A particle in an undecomino

· · · A ·
· B C D E
F G H · ·
I J K · ·

A to K are unit squares. Bound the lowest eigenvalue λ of the continuum −∇² in the lettered region, with ψ = 0 on its walls. Is the five-point finite-difference eigenvalue a bound here?

Bounds are rounded outwards (lower ones down, upper ones up). Gaps and percentages come from the printed bounds.

Enlarging the region lowers λ, so the enclosing 5×4 box gives λ ≥ π²(1/25 + 1/16) ≥ 1.011. Rounding it into a disc of the same area 11 also lowers it (Faber–Krahn), so λ ≥ 2.4048²π/11 ≥ 1.651. Along a wall-to-wall chord of length ℓ, the kinetic energy is at least π²/ℓ² per unit probability. Summed over the axis-parallel chords through a point, 1/ℓ² is 1/16 + 1/9 = 25/144 in B and C; 1/9 + 1/9 = 2/9 in G, H, J and K; 1/16 + 1/4 = 5/16 in D; 1/9 + 1/4 = 13/36 in F and I; 1/16 + 1 = 17/16 in E; 1/4 + 1 = 5/4 in A. So λ ≥ 25π²/144 ≥ 1.713.

The inscribed 2×3 rectangle BCGHJK gives λ ≤ 13π²/36 ≤ 3.565. A better trial state mixes the normalized ground states of two rectangles, each extended by zero: u₁ on BCGHJK (2×3, level 3.565) and u₂ on FGHIJK (3×2, level 3.565). Where they overlap, (∫uᵢuⱼ, ∫∇uᵢ·∇uⱼ) is (0.656, 1.44) for u₁u₂. These are rounded to the safe side, and ψ = u₁ + u₂ has ∫ψ² ≥ 3.312 and ∫|∇ψ|² ≤ 10.01, so λ ≤ 3.023.

Hersch's method gives each shared edge its own number p, and adds p∫ψ² over that edge to the energy on one side and −p∫ψ² on the other, which changes nothing in total. Each square then separates into intervals with these Robin coefficients at their ends (∞ at walls), and λ is at least the lowest square's level. The table gives each interval's two coefficients and its ground state, with rounded constants and coordinates measured within the square, and adds up the exact levels, each rounded down.

square | x ends: ground state | y ends: ground state | level ≥
A | (∞, ∞): sin(πx) | (−2.73, ∞): sinh(2.71(1−y)) | 9.869 − 7.321 = 2.548
B | (∞, 0.26): sin(1.72x) | (−1.13, ∞): sinh(0.633(1−y)) | 2.961 − 0.401 = 2.560
C | (−0.26, 1.83): sin(0.840(1−x) + 0.43) | (−0.29, ∞): sin(1.36(1−y)) | 0.706 + 1.851 = 2.557
D | (−1.83, 2.73): sinh(1.81(1−x) + 0.80) | (∞, 2.73): sin(2.42y) | −3.278 + 5.841 = 2.563
E | (−2.73, ∞): sinh(2.71(1−x)) | (∞, ∞): sin(πy) | −7.321 + 9.869 = 2.548
F | (∞, −1.2): sinh(0.790x) | (0.39, ∞): sin(1.79(1−y)) | −0.625 + 3.189 = 2.564
G | (1.2, 0.32): cos(1.11x − 0.83) | (0.45, 1.13): cos(1.15y − 0.37) | 1.225 + 1.321 = 2.546
H | (−0.32, ∞): sin(1.34(1−x)) | (0.55, 0.29): cos(0.878y − 0.56) | 1.783 + 0.771 = 2.554
I | (∞, −0.67): sin(0.963x) | (∞, −0.39): sin(1.27y) | 0.927 + 1.622 = 2.549
J | (0.67, 0.51): cos(1.03x − 0.58) | (∞, −0.45): sin(1.22y) | 1.068 + 1.479 = 2.547
K | (−0.51, ∞): sin(1.15(1−x)) | (∞, −0.55): sin(1.11y) | 1.333 + 1.234 = 2.567

Hence λ ≥ 2.546, set by G. Subdividing tightens this. Each row below uses the optimal p on its grid for the lower bound, and Rayleigh–Ritz with piecewise biquadratic functions for the upper one. Graded parts grow as 1:3:5:… from both ends.

parts per side | numbers p | functions | lower | upper | gap/upper | time
1 | 13 | 27 | 2.553 | 2.728 | 6.4% | 5 ms
2 equal | 70 | 141 | 2.622 | 2.707 | 3.1% | 10 ms
4 equal | 316 | 633 | 2.660 | 2.700 | 1.5% | 30 ms
8 equal | 1336 | 2673 | 2.680 | 2.697 | 0.63% | 0.1 s
8 graded | 1336 | 2673 | 2.6865 | 2.6954 | 0.33% | 0.1 s
16 graded | 5488 | 10977 | 2.6925 | 2.6951 | 0.096% | 0.7 s

The certificate's 2.546 closes 85% of the gap between the chords' 1.713 and the upper bound 2.6951.

On a box, the five-point Laplacian always underestimates λ. On this region it gives, in floating point:

spacing | inner points | eigenvalue | verdict
1/2 | 27 | 2.7189 | too high
1/3 | 73 | 2.7232 | too high
1/4 | 141 | 2.7194 | too high
1/6 | 343 | 2.7124 | too high
1/8 | 633 | 2.7081 | too high
1/12 | 1477 | 2.7034 | too high
1/16 | 2673 | 2.7010 | too high
1/24 | 6121 | 2.6987 | too high

So it is not a lower bound here.